Cutting an 11-site piece of the triangular lattice into fragments: lower bounds in the attractive Hubbard model

The sites, with one orbital each, lie on a triangular grid:

       1           2
 3   4   5   6   7
   8       9  10  11

The 16 nearest-neighbour bonds are 3–4–5–6–7, 9–10–11, 1–4, 1–5, 2–7, 3–8, 4–8, 5–9, 6–9, 6–10, 7–10 and 7–11. The Hamiltonian is H = −t Σ hᵢⱼ + U Σ nᵢ↑nᵢ↓, where hᵢⱼ = Σσ (c†ᵢσ cⱼσ + h.c.) hops along a bond. Here t = −1 and U = −4, so energies are in units of |t|.

We bound E₀, the lowest energy of this finite lattice model with 12 electrons, using interacting pieces of at most five sites.

Bounds are rounded outwards (lower ones down, upper ones up). Gaps and percentages come from the printed numbers.

From above, the best determinant found gives −30.693 and a Lanczos vector of spin 0 over 213,444 determinants gives E₀ ≤ −32.388, with a hopping energy of −13.6. For a lower bound, put xᵢ = nᵢ − 1 and qᵢ = xᵢ²/2. Since Σxᵢ = 1, the on-site terms equal −4Σqᵢ − 2, and any multiple μ(Σxᵢ − 1) can be subtracted. If H is cut into pieces, E₀ is at least the sum of their lowest eigenvalues, each taken over all electron numbers N and spins S (Anderson's bound).

Start with the bonds. Each term is shared equally among those of the 16 pieces that contain it. Here μ = 1.2, which leaves a constant of −0.8. Like pieces share a row.

piece | how many | N, S | energy ≥
h₁₄ − 2q₁ − q₄ − 0.6x₁ − 0.3x₄ | 6 | 2, 0 | −2.929
h₂₇ − 4q₂ − q₇ − 1.2x₂ − 0.3x₇ | 1 | 2, 0 | −4.025
h₃₈ − 2(q₃ + q₈) − 0.6(x₃ + x₈) | 1 | 2, 0 | −3.237
h₄₅ − (q₄ + q₅) − 0.3(x₄ + x₅) | 5 | 2, 0 | −2.562
h₅₉ − q₅ − (4/3)q₉ − 0.3x₅ − 0.4x₉ | 3 | 2, 0 | −2.671

So E₀ ≥ −0.8 − 6×2.929 − 4.025 − 3.237 − 5×2.562 − 3×2.671 = −46.459. The pieces' ground states disagree: ⟨q₇⟩ is 0.311 in {6, 7} but 0.423 in {2, 7} (the symmetry-averaged trial state has 0.369). Moving a little of a term to the piece where it contributes the higher energy raises the sum.

The next table tunes the shares, then adds a free-electron piece that spans the whole graph (its minimum is −Σ|one-electron levels|), and then lets overlapping pieces trade terms Sᵢ·Sⱼ, xᵢxⱼ and longer hops that cancel in the sum. Each entry has its own tuned μ. A piece that lies inside a larger one is dropped.

pieces | how many | sites in each | equal | tuned | free piece | trades | gap/hopping energy | seconds
bonds | 16 | 2 | −46.46 | −45.94 | −37.54 | −37.54 | 38% | 2.8
stars (a site and its neighbours) | 5 | 5 | −34.20 | −33.02 | −33.02 | −32.90 | 3.8% | 4.1
connected triples | 25 | 3 | −39.12 | −36.38 | −35.20 | −35.03 | 19% | 6.0
connected sets of four | 36 | 4 | −37.92 | −33.90 | −33.89 | −33.73 | 9.9% | 30

For the stars, the three steps remove 65%, 0% and 7% of the equal shares' gap.

Here is a whole certificate on the stars, with the shares from the column “tuned” rounded. Here μ = −0.16, which leaves a constant of −2.16. A piece's slack is its mean in the trial state less its bound.

piece | copies | N, S | energy ≥ | slack
0.82h₁₄ + 0.14h₁₅ + h₃₄ + h₃₈ + h₄₈ + 0.46h₄₅ − 1.8q₁ − 4(q₃ + q₈) − 4.11q₄ + 0.15q₅ + 0.01x₁ + 0.16(x₃ + x₈) + 0.11x₄ + 0.09x₅ | 1 | 5, 1/2 | −9.358 | 0.049
0.18h₁₄ + 0.86h₁₅ + 0.54h₄₅ + 0.42h₅₆ + 0.52h₅₉ − 0.02h₆₉ − 2.2q₁ + 0.11q₄ − 3.83q₅ − 0.02q₆ − 0.15q₉ + 0.15x₁ + 0.05x₄ + 0.06x₅ − 0.02x₆ − 0.03x₉ | 1 | 5, 1/2 | −4.509 | 0.162
h₂₇ + 0.42h₆₇ + 0.11h₆,₁₀ + 0.57h₇,₁₀ + 0.76h₇,₁₁ + 0.33h₁₀,₁₁ − 4q₂ + 0.09q₆ − 4.17q₇ − 0.63q₁₀ − 2.1q₁₁ + 0.16x₂ − 0.04x₆ + 0.11(x₇ + x₁₁) + 0.1x₁₀ | 1 | 6, 0 | −7.159 | 0.075
0.58h₅₆ + 0.48h₅₉ + 0.4h₆₇ + 0.89h₆₉ + 0.5h₆,₁₀ + 0.07h₇,₁₀ + 0.6h₉,₁₀ − 0.32q₅ − 3.6q₆ + 0.1q₇ − 3.59q₉ − 0.5q₁₀ + 0.01x₅ + 0.22x₆ − 0.06x₇ + 0.26x₉ + 0.03x₁₀ | 1 | 7, 1/2 | −5.806 | 0.235
0.18h₆₇ + 0.13h₆₉ + 0.39h₆,₁₀ + 0.36h₇,₁₀ + 0.24h₇,₁₁ + 0.4h₉,₁₀ + 0.67h₁₀,₁₁ − 0.47q₆ + 0.07q₇ − 0.26q₉ − 2.87q₁₀ − 1.9q₁₁ + 0.11x₇ − 0.07x₉ + 0.03x₁₀ + 0.05x₁₁ | 1 | 4, 0 | −4.039 | 0.121

So E₀ ≥ −2.16 − 9.358 − 4.509 − 7.159 − 5.806 − 4.039 = −33.031. The slacks add up to 0.642, which is this certificate's gap up to rounding, and 37% of that lies in the piece on {5, 6, 7, 9, 10}. The best entry in the table of all the cuts gives −32.90 ≤ E₀ ≤ −32.388.